Using the spin of an open shell in a 2-RDM bound: 5 electrons in 6 orbitals of GeAs at 1.95 Å

GeAs, with its nuclei 1.95 Å apart along z. We keep 5 electrons in 6 localized ROHF/def2-TZVP orbitals of the doublet, and freeze the other 60. Filled in the mean field: 1 = sp(Ge), 2 = σ(Ge–As). Half filled: 3 = π(Ge–As). Empty: 4 = σ*(Ge–As), 5 = π*′(Ge–As), 6 = π*(Ge–As).

H = Σ h_pq E_pq + ½ Σ (pq|rs)(E_pq E_rs − δ_qr E_ps), where E_pq = a_p†a_q + b_p†b_q, and a and b annihilate up and down electrons. Our bounds are for this finite model, defined by these rounded integrals, with h_pq = h_qp, (pq|rs) = (qp|rs) = (rs|pq) and all others zero. All energies are in millihartree.
h11 = −1673, h22 = −2189, h33 = −1546, h44 = −1194, h55 = −1368, h66 = −1373, h12 = −140, h14 = −112, h24 = −59, h35 = −98
(11|11) = 433, (11|22) = 283, (11|33) = 238, (11|44) = 291, (11|55) = 315, (11|66) = 307, (22|22) = 547, (22|33) = 378, (22|44) = 388, (22|55) = 319, (22|66) = 320, (33|33) = 348, (33|44) = 306, (33|55) = 291, (33|66) = 272, (44|44) = 330, (44|55) = 291, (44|66) = 291, (55|55) = 313, (55|66) = 281, (66|66) = 308
(12|12) = 8, (13|13) = 12, (14|14) = 36, (15|15) = 56, (16|16) = 52, (23|23) = 53, (24|24) = 60, (25|25) = 11, (26|26) = 11, (34|34) = 16, (35|35) = 62, (36|36) = 8, (45|45) = 20, (46|46) = 20, (56|56) = 15
(11|12) = 8, (11|14) = −28, (11|24) = 53, (11|35) = 68, (22|12) = 8, (22|14) = 60, (22|24) = −16, (22|35) = −5, (33|12) = 3, (33|14) = 40, (33|24) = −25, (33|35) = −30, (44|12) = 5, (44|14) = 28, (44|24) = −3, (44|35) = 1, (55|12) = 11, (55|14) = 18, (55|24) = 16, (55|35) = 24, (66|12) = 10, (66|14) = 19, (66|24) = 11, (66|35) = 12
(12|14) = 9, (12|24) = 15, (12|35) = 12, (13|15) = 25, (13|23) = 7, (13|25) = 8, (13|34) = 7, (13|45) = 6, (14|24) = −7, (14|35) = −8, (15|23) = 23, (15|25) = 11, (15|34) = 7, (15|45) = 14, (16|26) = 10, (16|46) = 13, (23|25) = 3, (23|34) = −6, (23|45) = 26, (24|35) = 46, (25|34) = 12, (25|45) = 6, (26|46) = 4, (34|45) = 1, (36|56) = 2

How cheaply can we narrow the window on the energy E of the lowest doublet, and how much comes from its spin alone? The variational 2-RDM (two-electron reduced density matrix) lower bound, or bootstrap, is a semidefinite program. Its unknowns are the one- and two-body moments (expectation values), and it minimizes ⟨H⟩ under conditions that the true state meets. The moments that it finds, the minimizer, need not be those of any state. They can be taken real, and averaged over spin rotations and the changes of orbitals' signs that leave H unchanged. For an open shell, averaging over rotations makes the program smaller but the bound weaker. We start with the sum rules ⟨N⟩ = 5, ⟨E_pq N⟩ = 5⟨E_pq⟩ and ⟨S²⟩ = ¾, and with ⟨O†O⟩ ≥ 0 for every O that removes two electrons (the P condition), adds two (Q) or moves one (G). Our plan from the start is to take the state with Sz = S in place of the average over rotations. In the first step we compare that with some cheap conditions, and then we set a target for the gap. At each later step we try further conditions, going on to larger ones, up to a limit, if none gains much. We shortlist them by their results, and from that list keep the cheapest that meets the target, or else the cheapest that gains at least nine tenths as much as the best.

For orbital 1, say, α1 = a1†a1, β1 = b1†b1, α1′ = 1 − α1, n1 = E11, m1 = 2 − n1, q1 = n1 − 1, S1 is its spin, and s1 and d1 project on single and double occupation. A configuration lists the number of electrons in each orbital. The upper bound comes from a trial state, here the lowest doublet eigenvector, at −6025.35. Its main configurations, with their weights rounded down, are 221000 97.6%, 021020 0.69%, 021002 0.52%, 210110 0.31%, 022010 0.23%, 201200 0.12%. Numbers are computed in floating point unless they are called proved. Proved bounds are rounded outwards. Unproved energies and gains can be off by 1 in their last digit, as we round them so that they add up. Working uses the printed numbers, an expectation value given without working uses the unrounded moments, and a 0 may be a small number rounded.

Step 1. P, Q and G give −6031.49, which leaves a gap of 6.14. We show a few of the moments, rounded, in units of 10⁻⁴. We mostly pick ones that differ a lot from the trial state's, or that a test below depends on.
moment | meaning | trial state | minimizer
d4 | σ*(Ge–As) doubly occupied | 23 | 52
d5 | π*′(Ge–As) doubly occupied | 71 | 124
m1 | holes in sp(Ge) | 338 | 541
q3 | excess electrons in π(Ge–As) | −5 | 112
S2·S4 | spin correlation of σ(Ge–As) and σ*(Ge–As) | −21 | −39
S3·S4 | spin correlation of π(Ge–As) and σ*(Ge–As) | −2 | −26
E42E53 | electrons from σ(Ge–As) to σ*(Ge–As) and from π(Ge–As) to π*′(Ge–As) | −754 | −1116
Against the trial state, the minimizer changes the terms of H that move no electrons by +10.3. Among the others, it saves most on moving two electrons from σ(Ge–As) and π(Ge–As) to σ*(Ge–As) and π*′(Ge–As) (−3.8), then a pair from σ(Ge–As) to σ*(Ge–As) (−2.2), then an electron from π(Ge–As) to π*′(Ge–As) (−1.9).

In this step we search separately for inequalities that involve the total spin, and reserve up to two numbered tests for them, even if other kinds of test promise more. To find the other numbered tests, we scan thousands of simple inequalities and equations at the minimizer, and pick a few that it breaks, favouring short ones with a large estimated gain.

(1) Let T = S4 + S5, the spin of σ*(Ge–As) and π*′(Ge–As), and R = S − T. They must couple to spin ½, so T·S = ½(S² + T² − R²) is 0 if T² = 0, and otherwise has these ranges: T² = ¾, −¼ to ¾; T² = 2, −½ to 1. So T² + 3 T·S ≥ 0.
⟨T²⟩ = ⟨¾ s4 + ¾ s5 + 2 S4·S5⟩ = ¾(39) + ¾(29) + 2(−20) = 11
⟨T·R⟩ = ⟨S1·S4 + S2·S4 + S3·S4 + S4·S6 + S1·S5 + S2·S5 + S3·S5 + S5·S6⟩ = −7 + (−39) + (−26) + 1 + (−8) + 26 + (−30) + (−1) = −84
With T·S = T² + T·R, ⟨T² + 3 T·S⟩ = ⟨4 T² + 3 T·R⟩ = 4(11) + 3(−84) = −208, which is impossible. The trial state gives 226. Mixing in 208/434 ≈ 48% of the trial state would repair it, so alone it can close at most that much of the gap.

(2) While σ*(Ge–As) holds one electron, the other orbitals have spin 0 or 1, to make ½ in all. Then S4·S = ½(S² + S4² − (S − S4)²) is ¾ or −¼. So S4·S ≥ −¼ s4.
⟨S4·S⟩ = ⟨¾ s4 + S1·S4 + S2·S4 + S3·S4 + S4·S5 + S4·S6⟩ = ¾(39) + (−7) + (−39) + (−26) + (−20) + 1 ≈ −62
⟨¼ s4 + S4·S⟩ = ¼(39) + (−62) ≈ −52, which is impossible. The trial state gives 12.6. So alone it can close at most 52/64.6 ≈ 80% of the gap.

(3) The spin of σ*(Ge–As) can't pair fully with σ(Ge–As) and π*′(Ge–As) at once. They have spin j ≤ 1, and its product with a spin ½ is at least −(j + 1)/2. So S4·(S2 + S5) ≥ −s4.
⟨s4 + S2·S4 + S4·S5⟩ = 39 + (−39) + (−20) = −20, which is impossible. The trial state gives 19. So alone it can close at most 20/39 ≈ 51% of the gap.

Erdahl's T1 condition is ⟨O†O + OO†⟩ ≥ 0 for any sum O of products of three annihilators. The three-body terms cancel. T2 is like T1, but for products of a creator followed by two annihilators. T2′ extends T2 by letting each of its two squares add its own single annihilators, on any of the same orbitals, to O. Braces limit O to some orbitals. Three sets in braces give the orbitals for each of O's three factors. Doublet or quartet limits O to that spin.
A condition's cost is its number of Lagrange multipliers: one for an equation or inequality, and r(r + 1)/2 for each spin block with r rows, which makes 2034 for P, Q and G. Its least eigenvalue is that of its matrix at the current minimizer, in the moments' units, with a row for each distinct product of operators. Its gain is the rise in the bound when we add it and solve again.
Instead of averaging over rotations, we can take the member |ψ⟩ of the multiplet with Sz = S. Its up and down moments are then separate unknowns, the sum rules say that N↑ − 3, N↓ − 2 and S₊ = Σ a_p†b_p annihilate it, and each block has one change in Sz instead of one spin.
To search for good orbitals for a type of condition, we estimate the gains of many choices, solve with up to three of the most promising, and list the best. Other candidates may just take the orbitals of a numbered test. In all we solve with 14 conditions, and list 11.
condition | cost | least eigenvalue | gain
(1) alone | 1 | – | 0.17
(3) alone | 1 | – | 0.15
(2) alone | 1 | – | 0.19
(2) for every choice of orbitals | 6 | – | 0.23
(1) for every choice of orbitals | 15 | – | 0.20
T1 on {1,2,5} | 37 | −32 | 0.29
(3) for every choice of orbitals | 60 | – | 0.20
T2 on {3,4,5}†{2}{4,5} | 99 | −33 | 0.61
T2′ on {4,5}†{2}{4,5} | 115 | −31 | 0.48
quartet T1 | 210 | −27 | 0.67
P, Q and G for Sz = S | 5772 | – | 3.98
Taking Sz = S gains most in this table, but we put a low cap on the others' cost. Adding all of T1 instead would gain 3.69 at a cost of 2695. As planned, we take Sz = S from now on, and the gap falls to 2.16. We set a target of 0.5.

Step 2.
moment | meaning | trial state | minimizer
q3 | excess electrons in π(Ge–As) | −5 | 15
m1m2 | holes in sp(Ge) times holes in σ(Ge–As) | 17 | 120
m2n4 | holes in σ(Ge–As) times electrons in σ*(Ge–As) | 92 | 147
α1 − β1 | spin density of sp(Ge) | −4 | 50
α3 − β3 | spin density of π(Ge–As) | 9916 | 9843

(4) This tests the amplitude for moving two electrons from σ(Ge–As) and π(Ge–As) to σ*(Ge–As) and π*′(Ge–As) with the T1 operators u = b2a3a4, v = a1b1a5 and w = a4b4a5, writing (u,v) for ⟨u†v + vu†⟩.
(u,u) = ⟨β2α3α4 + β2′α3′α4′⟩ = ⟨β2′ − β2′α3 − β2′α4 + α3α4⟩ = 75 − 35 − 35 + 19 = 24
(v,v) = ⟨α1β1α5 + α1′β1′α5′⟩ = ⟨α5 + α1′β1′ − α1′α5 − β1′α5⟩ = 151 + 170 − 126 − 132 = 63
(w,w) = ⟨α4β4α5 + α4′β4′α5′⟩ = ⟨1 − α4 − β4 − α5 + α4β4 + α4α5 + β4α5⟩ = 10000 − 55 − 56 − 151 + 36 + 23 + 34 = 9831
(u,v) = 0
(u,w) = ⟨a5†b4†b2a3⟩ = −537
(v,w) = ⟨a4†b4†b1a1⟩ = −380
For O = 15u + 5v + w, (O,O) = 225(24) + 25(63) + 9831 + 150(0) + 30(−537) + 10(−380) = −3104, which is impossible. The trial state gives 3142. So alone it can close at most 3104/6246 ≈ 50% of the gap.

(5) In a doublet, the spins of π(Ge–As) and π*′(Ge–As) are correlated equally along every axis, since 3 S3z S5z − S3·S5 has spin 2, which can't couple ½ to ½.
⟨3 S3z S5z − S3·S5⟩ = ⟨½ α3α5 − ½ β3α5 − ½ α3β5 + a3†b5†b3a5 + ½ β3β5⟩ = ½(85) − ½(51) − ½(73) + 6 + ½(8) = −9.5, which is impossible.

(6) X = α3 + α4 + α5 − 1 takes integer values, so X(X − 1) ≥ 0.
⟨½X(X − 1)⟩ = ⟨1 − α3 − α4 − α5 + α3α4 + α3α5 + α4α5⟩ = 10000 − 9929 − 55 − 151 + 19 + 85 + 23 = −8, which is impossible. The trial state gives 0.3.

We can ask that a few orbitals have a positive reduced density matrix, with only the electron numbers and spins that the other orbitals can complete. Its higher moments are new unknowns, shared with any other condition on those orbitals. Spin-resolved P, Q and G count only the part of O|ψ⟩ whose spin equals its Sz = M ≥ 0. With O′ = [S₊, O] and O″ = [S₊, O′], its squared norm is ⟨O†O⟩ − ⟨O′†O′⟩/(2M + 2) + ⟨O″†O″⟩/(2(2M + 2)(2M + 3)). The quadrupole sum rules say that all two-body operators of spin 2 have zero expectation in a doublet.
We solve with 15 conditions, and list 12.
condition | cost | least eigenvalue | gain
(4) alone | 1 | – | 0.05
(4) with any coefficients | 6 | −12 | 0.05
(6) for every choice of orbitals | 20 | – | 0.02
T1 on {1,2,4} | 92 | −7.4 | 0.08
quadrupole sum rules | 120 | – | 0.18
density matrix of {3,4,5} | 218 | – | 0.04
T2 on {1,2,4}†{4}{3,5} | 384 | −17 | 0.38
T1 on {2}{3,4}{1,2,3,4,5} | 410 | −11 | 0.18
density matrices of {1,2,4}, {2,4,5} and {2,4,6} | 654 | – | 0.81
spin-resolved P | 786 | −13 | 0.11
spin-resolved Q | 786 | −4.6 | 0.02
spin-resolved G | 3294 | −16 | 0.36
We keep the density matrices of {1,2,4}, {2,4,5} and {2,4,6}, and the gap falls to 1.35.

Step 3.
moment | meaning | trial state | minimizer
m1m2 | holes in sp(Ge) times holes in σ(Ge–As) | 17 | 91
m1q3 | holes in sp(Ge) times excess electrons in π(Ge–As) | 50 | −8
α1 − β1 | spin density of sp(Ge) | −4 | 39
α3 − β3 | spin density of π(Ge–As) | 9916 | 9858
E42E53 | electrons from σ(Ge–As) to σ*(Ge–As) and from π(Ge–As) to π*′(Ge–As) | −754 | −841

(7) In a doublet, the spins of sp(Ge) and σ*(Ge–As) are correlated equally along every axis, since 3 S1z S4z − S1·S4 has spin 2, which can't couple ½ to ½.
⟨3 S1z S4z − S1·S4⟩ = ⟨−½ α1′α4 + ½ β1′α4 + ½ α1′β4 + a1†b4†b1a4 − ½ β1′β4⟩ = −½(33) + ½(32) + ½(23) + (−3) − ½(32) = −8, which is impossible.

We solve with 12 conditions, and list 9.
condition | cost | least eigenvalue | gain
T1 on {1,5,6} | 92 | −5.6 | 0.00
quadrupole sum rules | 120 | – | 0.31
T1 on {6}{3,5}{1,2,4} | 384 | −22 | 0.17
T2 on {1,3,5}†{5}{3,4} | 384 | −15 | 0.04
T2 on {1,2,4}†{4}{3,5} | 384 | −8.7 | 0.09
density matrices of {1,3,5}, {1,3,6} and {3,5,6} | 654 | – | 0.29
spin-resolved Q | 786 | −5.1 | 0.02
spin-resolved P | 786 | −8.0 | 0.06
spin-resolved G | 3294 | −12 | 0.25
The last addition has raised the gain of the quadrupole sum rules from 0.18 to 0.31. We keep the quadrupole sum rules, and the gap falls to 1.04.

Step 4.
moment | meaning | trial state | minimizer
m1n5 | holes in sp(Ge) times electrons in π*′(Ge–As) | 352 | 399
m1q3 | holes in sp(Ge) times excess electrons in π(Ge–As) | 50 | −2
α1 − β1 | spin density of sp(Ge) | −4 | 27
α3 − β3 | spin density of π(Ge–As) | 9916 | 9880
E51E32 | electrons from sp(Ge) to π*′(Ge–As) and from σ(Ge–As) to π(Ge–As) | −454 | −647
Against the trial state, the minimizer changes the terms of H that move no electrons by +2.03. Among the others, it saves most on moving two electrons from sp(Ge) and σ(Ge–As) to π(Ge–As) and π*′(Ge–As) (−0.67), then two electrons from σ(Ge–As) and π(Ge–As) to σ*(Ge–As) and π*′(Ge–As) (−0.67), then a pair from sp(Ge) to π*(Ge–As) (−0.58).

(8) This tests the amplitude for moving a pair from sp(Ge) to π*(Ge–As) with the T1 operators u = a1b1a5, v = b2a3a4, w = a4b4a5 and x = a5a6b6.
(u,u) = ⟨α1β1α5 + α1′β1′α5′⟩ = ⟨α5 + α1′β1′ − α1′α5 − β1′α5⟩ = 56
(v,v) = ⟨β2α3α4 + β2′α3′α4′⟩ = ⟨β2′ − β2′α3 − β2′α4 + α3α4⟩ = 31
(w,w) = ⟨α4β4α5 + α4′β4′α5′⟩ = ⟨1 − α4 − β4 − α5 + α4β4 + α4α5 + β4α5⟩ = 9843
(x,x) = ⟨α5α6β6 + α5′α6′β6′⟩ = ⟨1 − α5 − α6 − β6 + α5α6 + α5β6 + α6β6⟩ = 9830
(u,v) = 0
(u,w) = ⟨a4†b4†b1a1⟩ = −288
(u,x) = ⟨a6†b6†b1a1⟩ = −776
(v,w) = ⟨a5†b4†b2a3⟩ = −494
(v,x) = 0
(w,x) = ⟨a6†b6†b4a4⟩ = 27
For O = 15u + 9v + w + x, (O,O) = 225(56) + 81(31) + 9843 + 9830 + 270(0) + 30(−288) + 30(−776) + 18(−494) + 18(0) + 2(27) = −5974, which is impossible. The trial state gives 5117. So alone it can close at most 5974/11091 ≈ 54% of the gap.

We solve with 26 conditions, and list 12. From a long list like this one we also drop some at random, but never the best of all.
condition | cost | least eigenvalue | gain
(8) alone | 1 | – | 0.08
(8) with any coefficients | 10 | −21 | 0.13
T2 on {3,5}†{3}{5} | 48 | −3.4 | 0.01
T1 on {1,2,3,5} | 620 | −13 | 0.06
density matrices of {1,3,5}, {1,3,6} and {3,5,6} | 654 | – | 0.22
density matrices of {1,3,4}, {1,3,5} and {1,5,6} | 654 | – | 0.16
spin-resolved Q | 786 | −0.76 | 0.01
spin-resolved P | 786 | −2.7 | 0.04
T2′ on {1,2,3,5}†{3}{1,5} | 1128 | −16 | 0.06
T1 on {1,2,5}{1,3,4,5}{2,3,4,5} | 2462 | −17 | 0.30
T1 on {1,2,3,4,5} | 2660 | −17 | 0.31
spin-resolved G | 3294 | −8.3 | 0.17
We keep T1 on {1,2,5}{1,3,4,5}{2,3,4,5}, and the gap falls to 0.74.

Step 5. The unit is now 10⁻⁵.
moment | meaning | trial state | minimizer
m1m2 | holes in sp(Ge) times holes in σ(Ge–As) | 169 | 659
n5n6 | electrons in π*′(Ge–As) times electrons in π*(Ge–As) | 21 | 351
α1 − β1 | spin density of sp(Ge) | −40 | 179
α3 − β3 | spin density of π(Ge–As) | 99158 | 98830
E61² | a pair from sp(Ge) to π*(Ge–As) | −14406 | −15538

(9) An orbital that is empty or doubly occupied acts as a spin ½ (Anderson's pseudospin), which adding a pair flips. W = ¼[(n5 − 1)(n6 − 1) + (E56² + E65²)] is a product of the pseudospins of π*′(Ge–As) and π*(Ge–As). It is ¼ or −¾ if neither is singly occupied, and otherwise 0. So W ≤ ¼(1 − s5).
⟨¼(1 − s5) − W⟩ = ⟨¼ α6 + ¼ β6 + ½ α5β5 − ¼ α5α6 − ¼ β5α6 − ¼ α5β6 − ¼ β5β6 − a6†b6†b5a5⟩ = ¼(694) + ¼(659) + ½(751) − ¼(149) − ¼(57) − ¼(110) − ¼(35) − 644 = −18, which is impossible. The trial state gives 6.8. So alone it can close at most 18/24.8 ≈ 73% of the gap.

We solve with 15 conditions, and list 12.
condition | cost | least eigenvalue | gain
(9) alone | 1 | – | 0.00
density matrix of {1,2,6} | 218 | – | 0.09
spin-resolved P | 786 | −16 | 0.02
spin-resolved Q | 786 | −3.9 | 0.00
density matrices of {1,2,6}, {1,3,5}, {1,4,6} and {3,5,6} | 872 | – | 0.16
T2 on {3,5,6}†{5,6}{3,5,6} | 1212 | −44 | 0.01
T1 on {1,3,4,5,6} | 2660 | −70 | 0.06
T1 on {1,2,3,4,5} | 2660 | −23 | 0.01
spin-resolved G | 3294 | −22 | 0.04
T2 on {1,3,4,5}†{1,2,3}{1,3,5} | 7080 | −52 | 0.03
all of T1 | 8610 | −120 | 0.35
T2 on {1,3,5,6}†{1,5,6}{1,2,3,5,6} | 15852 | −131 | 0.13
The last addition has cut the gain of T1 on {1,2,3,4,5} from 0.31 to 0.01. We keep all of T1, and the gap falls to 0.39.

That meets the target. All three spin-resolved conditions and the quadrupole sum rules, in place of our additions, would leave 1.53. Leaving out each addition in turn would lose 0.12, 0.04, 0.00 and 0.35. So T1 on {1,2,5}{1,3,4,5}{2,3,4,5}, the costliest that the target can spare, could now be dropped, which would save 2462 and leave a gap of 0.39. For comparison, P, Q and G for Sz = S would leave 0.58 with all of T1 at a cost of 8610, or 0.01 with all of T2′ at a cost of 109632.

For the conditions that we kept, the Lagrange multipliers write H as a constant plus terms with nonnegative expectation values (a sum-of-squares certificate, too long to print). Rounding them and the trial state, checking in exact arithmetic and rounding the result outwards proves −6025.75 ≤ E ≤ −6025.35.
Evaluating the certificate in the trial state shows where the remaining gap is, rounded so as to add up: 0.02 in P, 0.03 in Q, 0.13 in G, 0.05 in the density matrices of {1,2,4}, {2,4,5} and {2,4,6} and 0.16 in all of T1. The other conditions have under 0.01 each.